Effective mass along ∇z from the ground state's density, in a tetragonal lattice with space group P4₂

In the infinite continuum, H = −∇² + (∇²√ρ)/√ρ has ground state √ρ, where

ρ = 1 + 0.15 C₁ − 0.15 C₂ − 0.1 C₃ + 0.4 C₄
C₁ = cos x + cos y
C₂ = sin 2z
C₃ = cos x cos z − cos y cos z
C₄ = sin x sin y cos z

The coordinates are the phases of the reciprocal basis vectors, in which ∇² = ∂x² + ∂y² + 0.25∂z². For small k along ∇z the lowest band is φ|k|². Bound φ = m/m*, which is also a mean-field condensate's superfluid fraction at this density.

Bounds are rounded outwards (lower ones down, upper ones up). Percentages come from the printed numbers.

For periodic u, the state √ρ exp(iκ(z + u)) has energy κ²J, where J = ⟨ρ|∇(z + u)|²⟩ is a mean over the cell. The best u is exact to order κ², so φ = min J/0.25. Subdividing the cell proves 0.44 ≤ ρ ≤ 1.56, so φ ≥ 0.44. By Cauchy–Schwarz, any conserved current also gives a lower bound. A uniform one gives φ ≥ 1/⟨1/ρ⟩ ≥ 0.93, and straight streamlines (Leggett) the mean of each line's harmonic mean, φ ≥ 0.96. At fixed z, ρ averages to 1 − 0.15 sin 2z, so the best u(z) gives the harmonic mean of that, φ ≤ 0.989.

Any u has a residual r = ∇·ρ∇(z + u), and correcting it would lower J by exactly ⟨r (−∇·ρ∇)⁻¹ r⟩. Replacing ρ there by its extremes puts the minimum between J − R/0.44 and J − R/1.56, where R = ⟨r (−∇²)⁻¹ r⟩. These 18 waves are needed, with −∇²f = tf:

wave | t | mean square
f₁ = cos 2z | 1 | 1/2
f₂ = cos x sin z − cos y sin z | 1.25 | 1/2
f₃ = sin x sin y sin z | 2.25 | 1/8
f₄ = sin 2z | 1 | 1/2
f₅ = cos x cos z − cos y cos z | 1.25 | 1/2
f₆ = cos x cos 2z + cos y cos 2z | 2 | 1/2
f₇ = sin x sin y cos z | 2.25 | 1/8
f₈ = cos x cos y sin 2z | 3 | 1/8
f₉ = cos x cos 3z − cos y cos 3z | 3.25 | 1/2
f₁₀ = sin 4z | 4 | 1/2
f₁₁ = cos 2x sin z − cos 2y sin z | 4.25 | 1/2
f₁₂ = sin x sin y cos 3z | 4.25 | 1/8
f₁₃ = cos 2x sin 2z + cos 2y sin 2z | 5 | 1/2
f₁₄ = cos(2x + y) sin z − cos(x − 2y) sin z | 5.25 | 1/2
f₁₅ = cos(2x − y) sin z − cos(x + 2y) sin z | 5.25 | 1/2
f₁₆ = cos(2x + y) sin 2z + cos(x − 2y) sin 2z | 6 | 1/2
f₁₇ = cos(2x − y) sin 2z + cos(x + 2y) sin 2z | 6 | 1/2
f₁₈ = cos 2x cos 2y sin 2z | 9 | 1/8

∇z·∇C₁ = 0, ∇z·∇C₂ = 0.5 f₁, ∇z·∇C₃ = −0.25 f₂ and ∇z·∇C₄ = −0.25 f₃. So u = 0 has r = −0.075 f₁ + 0.025 f₂ − 0.1 f₃ and R = 0.075²×(1/2)/1 + 0.025²×(1/2)/1.25 + 0.1²×(1/8)/2.25 ≈ 0.003618, giving 0.967 ≤ φ ≤ 0.991. Next vary u in f₁, f₂ and f₃.

−∇·(C₁∇f₁) = f₆
−∇·(C₂∇f₁) = f₁₀
−∇·(C₃∇f₁) = (1/4) f₅ + (3/4) f₉
−∇·(C₄∇f₁) = (1/4) f₇ + (3/4) f₁₂
−∇·(C₁∇f₂) = (9/8) f₁₁
−∇·(C₂∇f₂) = (3/8) f₅ − (7/8) f₉
−∇·(C₃∇f₂) = (1/4) f₄ − (3/2) f₈ + (5/8) f₁₃
−∇·(C₄∇f₂) = −(5/16) f₁₆ + (5/16) f₁₇
−∇·(C₁∇f₃) = −(13/16) f₁₄ + (13/16) f₁₅
−∇·(C₂∇f₃) = (7/8) f₇ − (11/8) f₁₂
−∇·(C₃∇f₃) = −(7/16) f₁₆ + (7/16) f₁₇
−∇·(C₄∇f₃) = (1/16) f₄ − (5/16) f₁₃ + (9/16) f₁₈

With coefficients c₁, c₂ and c₃, J = 0.25 + 0.075 c₁ − 0.025 c₂ + 0.025 c₃ + 0.5 c₁² + 0.625 c₂² + 0.28125 c₃². Near its minimum, u = −0.075 f₁ + 0.02 f₂ − 0.044 f₃ has J ≈ 0.246382 and
r = −0.001 f₃ + 0.0016 f₄ − 0.00075 f₅ + 0.01125 f₆ + 0.001725 f₇ − 0.003 f₈ − 0.00825 f₉ − 0.01125 f₁₀ − 0.003375 f₁₁ + 0.031575 f₁₂ − 0.00425 f₁₃ − 0.0053625 f₁₄ + 0.0053625 f₁₅ + 0.004425 f₁₆ − 0.004425 f₁₇ + 0.0099 f₁₈.
Then R ≈ 0.0001026 (its largest parts being 31% from f₆, 29% from f₁₂ and 15% from f₁₀), so 0.98459 ≤ φ ≤ 0.98527. The best u has the symmetry of ∇z·∇ρ, and all such waves up to a cutoff give:

symmetrized waves in u | J/0.25 ≤ | φ ≥ | φ ≤ | width/(1 − φ) | time
10 with t ≤ 2.25 | 0.98540 | 0.98474 | 0.98521 | 3.2% | 1 ms
27 with t ≤ 5 | 0.985141 | 0.985015 | 0.985106 | 0.61% | 0.9 ms
61 with t ≤ 9 | 0.9850825 | 0.9850766 | 0.9850808 | 0.028% | 1 ms
140 with t ≤ 16.25 | 0.98507971 | 0.98507927 | 0.98507959 | 0.0021% | 3 ms

So 1.01514640 ≤ m*/m ≤ 1.01514674. The table's percentages take 1 − φ as 0.01492041. Second order in ρ − 1 gives 1 − 0.003618/0.25, which is provably too high, by about 3.0% of 1 − φ. Along ∇x, φ lies in [0.9770, 0.9771], so that direction is heavier.

Changing the modulation gives:

ρ | second order | certified φ
1 + 0.075 C₁ − 0.075 C₂ − 0.05 C₃ + 0.2 C₄ | 0.9964 | [0.9963, 0.9964]
1 − 0.15 C₂ − 0.1 C₃ + 0.4 C₄ | 0.9855 | [0.9852, 0.9853]
1 + 0.15 C₁ − 0.1 C₃ + 0.4 C₄ | 0.9968 | [0.9967, 0.9968]
1 + 0.15 C₁ − 0.15 C₂ + 0.4 C₄ | 0.9865 | [0.9861, 0.9862]
1 + 0.15 C₁ − 0.15 C₂ − 0.1 C₃ | 0.9878 | [0.9874, 0.9875]